The spin of five strongly repelling electrons on an eight-dot piece of the triangular lattice

The dots, with one orbital each, lie on a triangular grid:

 1   2
   3       4
     5   6   7
   8

The nine nearest-neighbour bonds are 1–2–3, 5–6–7, 1–3, 3–5, 4–6, 4–7 and 5–8. The Hamiltonian is H = −t Σ hᵢⱼ + U Σ nᵢ↑nᵢ↓, where hᵢⱼ = Σσ (c†ᵢσ cⱼσ + h.c.) hops along a bond. Here t = 1, so energies are in units of t.

This finite Hubbard model holds five electrons, and E(S) is its lowest energy with total spin S. Which spin does the ground state have at large U, and from which U on can that be proved?

Each U that suffices for the proof is rounded up, as are bounds marked ≤. Ratios come from the printed numbers.

The one-electron levels are −2.4142, −2, −1, 0.4142, 1 (three times) and 2. The fully polarized state fills the lowest five, for an energy of −4.0000 at any U. Let T be the hopping, P project on states with no doubly occupied dot, and Q = 1 − P. At U = ∞ only PTP is left.

S | multiplets in P | in Q | lowest of T | lowest of PTP
1/2 | 280 | 728 | −9.8284 | −5.5164
3/2 | 224 | 280 | −7.4142 | −4.8617
5/2 | 56 | 0 | −4.0000 | −4.0000

The doublet wins at U = ∞, and since that state feels no repulsion, its energy E* ≈ −5.5164 is an upper bound at every U. For another spin, let γ be the height of PTP above E*, and κ the depth of T below E*, so that Q(H − E*)Q ≥ U − κ. With B = QTP, the Schur complement shows that this spin lies above E* once U > κ + ‖B(PTP − E*)⁻¹B†‖, and more crudely once U > κ + ‖B‖²/γ. For S = 3/2 the crude value is about 1.8978 + 10.80/0.6547. Keeping all of QHQ gives the exact U at which the spin passes E*. Each value is rounded up and verified (0.3 s in all), and covers every larger U. S = 5/2 has no states in Q, and stays above E*.

S | κ | γ | ‖B‖² | U that suffices: crude | with the resolvent | with all of QHQ
3/2 | 1.8978 | 0.6547 | 10.80 | 18.4 | 16 | 11.6

So the ground state is a doublet for every U ≥ 11.6. The crude test asks for 1.59 times that, and the resolvent for 1.38 times. The doublet's own energy is lower at finite U, and an upper bound found at one U holds for all smaller U. Using it in place of E* extends the proof a step at a time.

from U | E(1/2) ≤ | first other spin to reach it | proved down to U
11.6 | −6.6893 | 3/2 | 1.92
1.92 | −8.6780 | none | 0

Together these prove S = 1/2 for all U ≥ 0. Uncertified values of E(S) − E*, for the spins that depend on U, are:

U | S = 1/2 | S = 3/2
0.5 | −3.962 | −1.673
1 | −3.650 | −1.475
2 | −3.124 | −1.148
5 | −2.106 | −0.537
10 | −1.318 | −0.082
20 | −0.738 | 0.245
50 | −0.314 | 0.481

Other electron numbers N < 8 go the same way. Near ties at U = ∞ are left undecided.

N | E* | other S | κ | γ | ‖B‖² | U with the resolvent | with all of QHQ
2 | −4.4258 (S = 0) | 1 | −0.0116 | 0.0116 | 0.00 | 0 | 0
3 | −5.4962 (S = 1/2) | 3/2 | −0.0820 | 0.0820 | 0.00 | 0 | 0
4 | −5.5755 (S = 0) | 1 | 2.2529 | 0.0415 | 11.01 | 212 | 208
4 | the same | 2 | −0.5755 | 0.5755 | 0.00 | 0 | 0
6 | −4.426 (S = 0 or 1, within 0.01) | – | – | – | – | – | –
7 | −2.414 (S = 1/2 or 3/2, within 0.01) | – | – | – | – | – | –